The best order of 7 unequal ions in a linear harmonic trap

7 classical particles move on the x axis: 3 of kind A (charge q = 1, trap energy 0.5x²), 2 of kind B (charge q = 1, trap energy 1.5x²) and 2 of kind C (charge q = 2, trap energy 2x²). A pair at distance r adds qq′/r. Find the order in the ground state, and enclose its energy E₀.

Bounds, including the cost of other orders, are rounded outwards (lower ones down, upper ones up), and the closest rival's energy down and its slack up. Percentages come from the printed bounds.

Clusters first. Write each trap energy as kx²/2. The k total 17, so Lagrange's identity bounds the trap energy below by Σ_pairs kk′r²/34, and each pair can be minimized alone.
pair | number | energy | best r | minimum
AA | 3 | (1/34)r² + 1/r | 2.571 | 0.5834
AB | 6 | (3/34)r² + 1/r | 1.783 | 0.8414
AC | 6 | (2/17)r² + 2/r | 2.041 | 1.4700
BB | 1 | (9/34)r² + 1/r | 1.236 | 1.2135
BC | 4 | (6/17)r² + 2/r | 1.415 | 2.1201
CC | 1 | (8/17)r² + 4/r | 1.62 | 3.7041
So E₀ ≥ 29.01. The sum of a triple's three such pair energies has the minimum (certified as below) AAA 1.953 (×1), ABA 2.315 (×6), ACA 3.640 (×6), ABB 3.068 (×3), ABC 4.616 (×12), ACC 7.046 (×3), BBC 5.980 (×2), CBC 8.568 (×2). Each pair lies in 5 triples, and dividing the total by 5 gives E₀ ≥ 30.50. The 35 clusters of 4, divided by 10, give 32.06. The 21 clusters of 5, divided by 10, give 33.41.

In a fixed order each pair energy is convex in x′ − x, so it lies above its tangent at trial positions, a constant force qq′/r². The particles then decouple. With G the net force on one from the others, minimizing kx²/2 − Gx gives E ≥ E_trial − Σ (kx − G)²/(2k) for that whole order. Take AACBBCA at −2.59, −1.77, −0.85, −0.13, 0.41, 1.15, 2.29. For each later particle, a row gives the distance, the pair energy and the force on that particle.
A₁ | 0.82, 1.2195, 1.487 | 1.74, 1.1494, 0.661 | 2.46, 0.4065, 0.165 | 3, 0.3333, 0.111 | 3.74, 0.5348, 0.143 | 4.88, 0.2049, 0.042
A₂ | 0.92, 2.1739, 2.363 | 1.64, 0.6098, 0.372 | 2.18, 0.4587, 0.21 | 2.92, 0.6849, 0.235 | 4.06, 0.2463, 0.061
C₃ | 0.72, 2.7778, 3.858 | 1.26, 1.5873, 1.26 | 2, 2, 1 | 3.14, 0.6369, 0.203
B₄ | 0.54, 1.8519, 3.429 | 1.28, 1.5625, 1.221 | 2.42, 0.4132, 0.171
B₅ | 0.74, 2.7027, 3.652 | 1.88, 0.5319, 0.283
C₆ | 1.14, 1.7544, 1.539
particle | G | kx | slack
A₁ | −2.609 | −2.59 | 0.00018
A₂ | −1.754 | −1.77 | 0.00013
C₃ | −3.297 | −3.4 | 0.0013
B₄ | −0.426 | −0.39 | 0.00022
B₅ | 1.075 | 1.23 | 0.0040
C₆ | 4.712 | 4.6 | 0.0016
A₇ | 2.299 | 2.29 | 4.1×10⁻⁵
The rows' pair energies sum to 3.8484 + 4.1736 + 7.002 + 3.8276 + 3.2346 + 1.7544, and the trap adds 11.9101. The minimum for AACBBCA is therefore in [35.7432, 35.7508].

trial for AACBBCA | lower | upper | gap/E₀
equal spacing 0.8 from −2.6, matched to the equilibrium | 30.3 | 36.9 | 18%
equilibrium rounded to 0.1 | 35.25 | 35.81 | 1.6%
equilibrium rounded to 0.01 | 35.7432 | 35.7508 | 0.021%
equilibrium rounded to 0.001 | 35.749831 | 35.749869 | 0.00011%
Measured from the final upper bound, the cluster bounds leave 19%, 15%, 10% and 6.5%.

The closest rival, AABCBCA, taken at −2.55, −1.73, −0.97, −0.27, 0.42, 1.18, 2.31, has the unbalanced forces −0.022, 0.034, −0.083, 0.081, 0.046, −0.109, 0.033, so it can't go below its energy less its slack, 36.090 − 0.006 = 36.084. Certifying all 108 orders (up to reflection) at their equilibria, in interval arithmetic, took 0.2 s. The table has the lowest 14 and the highest two.
rank | order | spacings | E, at least
1 | AACBBCA | 0.82, 0.92, 0.71, 0.54, 0.75, 1.14 | 35.749863
2 | AABCBCA | 0.82, 0.76, 0.70, 0.69, 0.75, 1.14 | 36.090
3 | AABBCCA | 0.83, 0.75, 0.56, 0.68, 0.92, 1.14 | 36.131
4 | AACBCBA | 0.82, 0.92, 0.72, 0.70, 0.73, 0.97 | 36.318
5 | AACCBBA | 0.82, 0.92, 0.89, 0.68, 0.58, 0.96 | 36.554
6 | AABCCBA | 0.82, 0.76, 0.70, 0.86, 0.73, 0.97 | 36.708
7 | ACABBCA | 1.11, 0.70, 0.54, 0.52, 0.74, 1.13 | 37.21
8 | AAABBCC | 0.79, 0.67, 0.64, 0.54, 0.69, 0.95 | 37.48
9 | AAACBBC | 0.78, 0.67, 0.80, 0.69, 0.54, 0.79 | 37.50
10 | ACBABCA | 1.13, 0.73, 0.51, 0.51, 0.73, 1.13 | 37.52
11 | AAABCBC | 0.78, 0.67, 0.65, 0.69, 0.68, 0.79 | 37.63
12 | ABACBCA | 0.93, 0.53, 0.71, 0.68, 0.75, 1.14 | 37.66
13 | ABABCCA | 0.93, 0.53, 0.56, 0.68, 0.91, 1.14 | 37.66
14 | ABCBACA | 0.96, 0.72, 0.68, 0.55, 0.70, 1.11 | 37.79
107 | BBAAACC | 0.55, 0.46, 0.48, 0.49, 0.63, 0.91 | 44.55
108 | BCAAACB | 0.70, 0.63, 0.49, 0.49, 0.63, 0.70 | 45.30
The first equilibrium's energy is at most 35.749864. So 35.749863 ≤ E₀ ≤ 35.749864, and the ground state is AACBBCA. Any inequivalent order costs at least 0.34 more, about 0.95% of E₀.